Bounds on the spin states of a linear bridge between two t₂g¹ ions

The cluster has eight orbitals and six electrons, with model parameters in eV:
- ion A: orbitals xz, yz and xy at ε = 3.4; U = 4, J = 0.8
- ligand L: orbitals x and y at ε = 0; no interaction
- ion B: orbitals xz, yz and xy at ε = 3.4, with xz and yz raised by 1; U = 4, J = 0.8
Each atom has Σ εᵢnᵢ + U Σ nᵢ↑nᵢ↓, plus Kanamori's (U − 5J/2)nᵢnⱼ − 2J Sᵢ·Sⱼ + J(c†ᵢ↑c†ᵢ↓cⱼ↓cⱼ↑ + h.c.) for each pair of its orbitals. The hopping −t Σσ (c†ᵢσ cⱼσ + h.c.) has t = 0.7 for A(xz)–L(x), A(yz)–L(y), B(xz)–L(x) and B(yz)–L(y).

E(S) is this finite model's lowest energy with total spin S, measured from 6.8 eV, the rounded minimum without hopping. Which spin is lowest, and how much of the Hilbert space does a proof need?

Bounds are rounded outwards (lower ones down, upper ones up, after a tiny safety margin that can shift even round values). Differences and percentages come from the printed numbers, and those marked ≤ are rounded up.

Write n(s) for an atom with n electrons and spin s. The atomic multiplets used below are
- A: 1(1/2) at 3.4; 2(1) at 8.4; 2(0) at 10; 3(3/2) at 15; 3(1/2) at 17.4
- L: 0 for any filling
- B: 1(1/2) at 3.4; 2(1) at 9.4; 2(0) at 11; 3(3/2) at 17

Sort the states of spin S into classes by the multiplet on each atom. If a state's parts have lengths xₖ, then ⟨H⟩ ≥ Σ fₖxₖ² − 2Σ τₖₗxₖxₗ, where fₖ is class k's atomic energy and τₖₗ, for l < k, is the norm of the hopping between two classes. So this comparison matrix's lowest eigenvalue bounds E(S) from below. H also conserves the parity of the electron count in each of {A(xz), L(x), B(xz)}, {A(yz), L(y), B(yz)}, A(xy) and B(xy), so each parity sector can have its own matrix, and E(S) is at least the least of their bounds. Numerically a lowest state lies in (even, even, odd, odd) for S = 0 and 1. There the matrix has 43 classes for S = 0 and 53 classes for S = 1, of which the table lists the main ones.

class | A L B | f | τ to earlier rows, S = 0 | τ to earlier rows, S = 1 | x² at the bound, S = 0 | true weight
1 | 1(1/2) 4(0) 1(1/2) | 0 | – | – | 0.896 | 0.897
2 | 2(1) 3(1/2) 1(1/2) | 5 | 1.21 to 1 | 1.21 to 1 | 0.049 | 0.049
3 | 1(1/2) 3(1/2) 2(1) | 6 | 1.21 to 1 | 1.21 to 1 | 0.034 | 0.034
4 | 2(0) 3(1/2) 1(1/2) | 6.6 | 0.700 to 1 | 0.700 to 1 | 0.010 | 0.010
5 | 1(1/2) 3(1/2) 2(0) | 7.6 | 0.700 to 1 | 0.700 to 1 | 0.007 | 0.007
6 | 2(1) 2(0) 2(1) | 11 | 0.857 to 2, 0.857 to 3 | 0.857 to 2, 0.857 to 3 | 0.001 | 0.0009
7 | 2(1) 2(1) 2(1) | 11 | 0.700 to 2, 0.700 to 3 | 0.857 to 2, 0.857 to 3 | 0.0006 | 0.0006
8 | 3(3/2) 2(1) 1(1/2) | 11.6 | 1.14 to 2 | 1.14 to 2 | 0.0004 | 0.0004
9 | 2(0) 2(0) 2(1) | 12.6 | no such state | 0.857 to 3, 0.857 to 4 | – | –
10 | 2(1) 2(0) 2(0) | 12.6 | no such state | 0.857 to 2, 0.857 to 5 | – | –
11 | 2(1) 2(1) 2(0) | 12.6 | 0.495 to 2, 0.857 to 5 | 0.495 to 2, 0.700 to 5 | 0.0002 | 0.0002
12 | 1(1/2) 2(1) 3(3/2) | 13.6 | 1.14 to 3 | 1.14 to 3 | 0.0002 | 0.0002
13 | 3(1/2) 2(0) 1(1/2) | 14 | 0.857 to 2, 0.700 to 4 | 0.857 to 2, 0.700 to 4 | 0.0003 | 0.0003
14 | 3(1/2) 2(1) 1(1/2) | 14 | 0.350 to 2, 1.05 to 4 | 0.700 to 2, 1.05 to 4 | 0.0002 | 0.0001
the rest | … | … | … | … | 0.0008 | 0.0007

With their entries unrounded, the whole matrices' lowest eigenvalues are at least −0.65668 and −0.67705. Next, keep all states below a cut in f. Alone they give an upper bound. Keeping their coupling to the rest, whose own block is replaced by floors from its comparison matrix, gives a lower bound. For S = 0 the cuts keep 3, 9, 26, 119 and 409 of 1176 states. The last row is a verified diagonalization, and the others took 18 s in all.

method | E(0) | E(1)
classes by charge alone | ≥ −0.78698 | ≥ −0.82646
classes by multiplet | ≥ −0.69981 | ≥ −0.75225
classes by multiplet and parity | ≥ −0.65668 | ≥ −0.67705
cut at 1 eV | [−0.657, 0.001] | [−0.678, 0.001]
cut at 3 eV | [−0.657, 0.001] | [−0.678, 0.001]
cut at 6 eV | [−0.657, −0.278] | [−0.678, −0.278]
cut at 10 eV | [−0.65653, −0.61188] | [−0.66651, −0.61188]
cut at 16 eV | [−0.65434, −0.64858] | [−0.65418, −0.64838]
all states | [−0.653920, −0.653919] | [−0.653711, −0.653710]

For S = 0 the multiplet bound in the sector shown misses the last row's upper end by 0.002761 eV, or 0.42% of |E(0)|, which measures the gain from hopping. Making the true state's couplings between classes all negative changes nothing, so the slack comes from its parts not attaining the norms and floors. The ground state is a singlet, as the same diagonalization puts the spins not shown at or above 4.624 eV, and the triplet is 0.208 to 0.210 meV higher. Only the last row puts every other spin shown above its energy. Comparing the bounds by multiplet and parity with each other would wrongly favour S = 1.

With every hopping scaled, the bound by multiplet and parity and a Lanczos vector give these brackets.

factor | E(0) | E(1) | width/|E(0)|
0.25 | [−0.04227, −0.04225] | [−0.04236, −0.04225] | ≤0.05%
0.5 | [−0.16803, −0.16784] | [−0.1695, −0.1678] | 0.11%
1.5 | [−1.429, −1.414] | [−1.519, −1.414] | 1.1%
2 | [−2.438, −2.399] | [−2.784, −2.397] | 1.6%